Stretching zero-point energy of methyl selenocyanate

Consider the 6 bonds of methyl selenocyanate (SMILES C[Se]C#N), leaving out all other motion: 1 is C–Se (1.972 Å, a = 1.54 Å⁻¹); 2 is C–Se (1.845 Å, a = 1.68 Å⁻¹); 3 is C–N (1.164 Å, a = 2.17 Å⁻¹); 4 and 5 are C–H (1.097 Å, a = 1.93 Å⁻¹); 6 is C–H (1.099 Å, a = 1.92 Å⁻¹). With Δrᵢ a bond's extension and aᵢ its Morse parameter, let xᵢ = aᵢΔrᵢ ∈ ℝ, pᵢ = −i∂/∂xᵢ and yᵢ = 1 − exp(−xᵢ). Wilson's kinetic matrix and B3LYP/def2-SVP force constants, rounded and without couplings under 0.4%, give symmetric matrices g and f. In cm⁻¹, H = p·gp + y·fy, with

p·gp = 3.832p₁² + 4.56p₂² + 12.28p₃² + 67.54(p₄² + p₅²) + 66.84p₆² − 0.1381p₁p₂ − 2.853(p₁p₄ + p₁p₅) − 2.17p₁p₆ − 10.24p₂p₃ − 3.805p₄p₅ − 3.582(p₄p₆ + p₅p₆),
y·fy = 27110y₁² + 31480y₂² + 102500y₃² + 37030(y₄² + y₅²) + 37010y₆² + 1798y₁y₂ + 486.8(y₁y₄ + y₁y₅) + 635.8y₁y₆ + 3569y₂y₃.

Bound its lowest eigenvalue E. All claims are about this model, not about experiment.

Bounds, including any figure marked "at least", are rounded outwards (lower ones down, upper ones up); within lower bounds, ε and d·η/2 are rounded up, and the bonds' energies down. The percentages below come from the printed numbers.

Uncoupled, each bond would be a Morse oscillator with energy √(gᵢᵢfᵢᵢ) − gᵢᵢ/4, in all 321.355 + 377.738 + 1118.848 + 2·1564.572 + 1556.105 = 6503.190. Since |2gᵢⱼpᵢpⱼ| ≤ ε(gᵢᵢpᵢ² + gⱼⱼpⱼ²) for ε = |gᵢⱼ|/√(gᵢᵢgⱼⱼ), and likewise for f, paying for the cross terms leaves the shares (0.737, 0.298, 0.315, 0.855, 0.855, 0.878) of the gᵢᵢ and (0.942, 0.937, 0.968, 0.992, 0.992, 0.989) of the fᵢᵢ. So E ≥ 267.85 + 199.86 + 618.55 + 2·1442.01 + 1450.95 = 5421.23, and with one quantum in bond 2 the next level is at least 5818.93.

Completing a square with any vector field F(x) gives p·gp ≥ div F − F·g⁻¹F. Take F = N(y − η) for a matrix N with diagonal d, so that div F = Σdᵢ(1 − yᵢ), and put η = f⁻¹d/2. What remains is a quadratic form, and

E ≥ tr N − d·η/2 whenever f − Nᵀg⁻¹N ⪰ 0.

For N = diag(241.1, 147.7, 758.4, 1501.1, 1501.1, 1503.4) that matrix has the pivots 11600, 22400, 817, 2990, 2140, 3.44, and E ≥ 5652.8 − 47.63. The choice N = √(gf) makes the matrix vanish. Its trace is half the sum of the harmonic frequencies 541.0, 637.4, 2289.7, 3069.9, 3192.8, 3207.2, which before their rounding is at least 6468.98. It has d = (319.34, 313.74, 1101.66, 1580.93, 1580.93, 1572.38) and η = (0.00511, 0.00454, 0.00529, 0.0213, 0.0213, 0.0212), whose unrounded values give d·η/2 ≤ 54.81.

From above, take the product of exp(−bᵢ(1 − mᵢ)xᵢ + bᵢyᵢ), with b = (84.11, 83.09, 91.36, 23.42, 23.42, 23.53) and means ⟨y⟩ = m = (0.00513, 0.00557, 0.00538, 0.0213, 0.0213, 0.0212). Its energy is 3224.45 (kinetic) + 3223.88 (variances) + 55.22 (m·fm). Ritz's method multiplies it by polynomials in y. Each distance below is to the best opposite bound, 6414.17 or 6414.35, relative to the anharmonic correction 54.81.

method | bound | distance | time
N diagonal | ≥ 5605.17 | 1480% | 30 ms
N on bonds that meet (22 entries) | ≥ 6413.3 | 1.9% | 40 ms
N full (36 entries) | ≥ 6414.17 | 0.33% | 30 ms
degree 0 (1 function) | ≤ 6503.6 | 163% | 40 ms
degree 2 (28 functions) | ≤ 6421.9 | 14% | 40 ms
degree 4 (210 functions) | ≤ 6415.11 | 1.7% | 60 ms
degree 6 (924 functions) | ≤ 6414.43 | 0.47% | 80 ms
degree 8 (3003 functions) | ≤ 6414.35 | 0.33% | 200 ms

Temple's inequality cannot start, since 5818.93 is 595 below the trial energy. So 6414.17 ≤ E ≤ 6414.35 for methyl selenocyanate, and the uncoupled value is too high by at least 88.

Forcing some entries of N to zero, and maximizing its trace again, shows what the 5 kinds of pair with the largest |NᵢⱼNⱼᵢ| are worth; the loss is the fall in the lower bound. Couplings are relative to the geometric mean of the diagonal, and the correlation of the y's is the Ritz state's.

pairs | bonds | in g | in f | correlation | loss
(2,3) | C–Se, C–N | −0.684 | 0.031 | −0.355 | 500
(4,5) | C–H, C–H | −0.028 | 0 | −0.014 | 44
(4,6) (5,6) | C–H, C–H | −0.027 | 0 | −0.013 | 59
(1,4) (1,5) | C–Se, C–H | −0.089 | 0.008 | −0.037 | 84
(1,6) | C–Se, C–H | −0.068 | 0.010 | −0.030 | 42

For other masses, recalculate the full N, and the Ritz value at degree 8 with b and m adapted to the new g. A deuteron on bond 4 makes g₄₄ = 36.41 and 6000.36 ≤ E ≤ 6000.54. A deuteron on bond 6 makes g₆₆ = 36.03 and 6002.89 ≤ E ≤ 6003.07. In this model deuterium therefore prefers bond 4 (C–H), by at least 2.3 cm⁻¹.

Gaps and ratios use the printed bounds unless stated. Intermediate decimals and uncertified values are each rounded from full precision. The final lower bound is that of the full N, kept to eight decimals.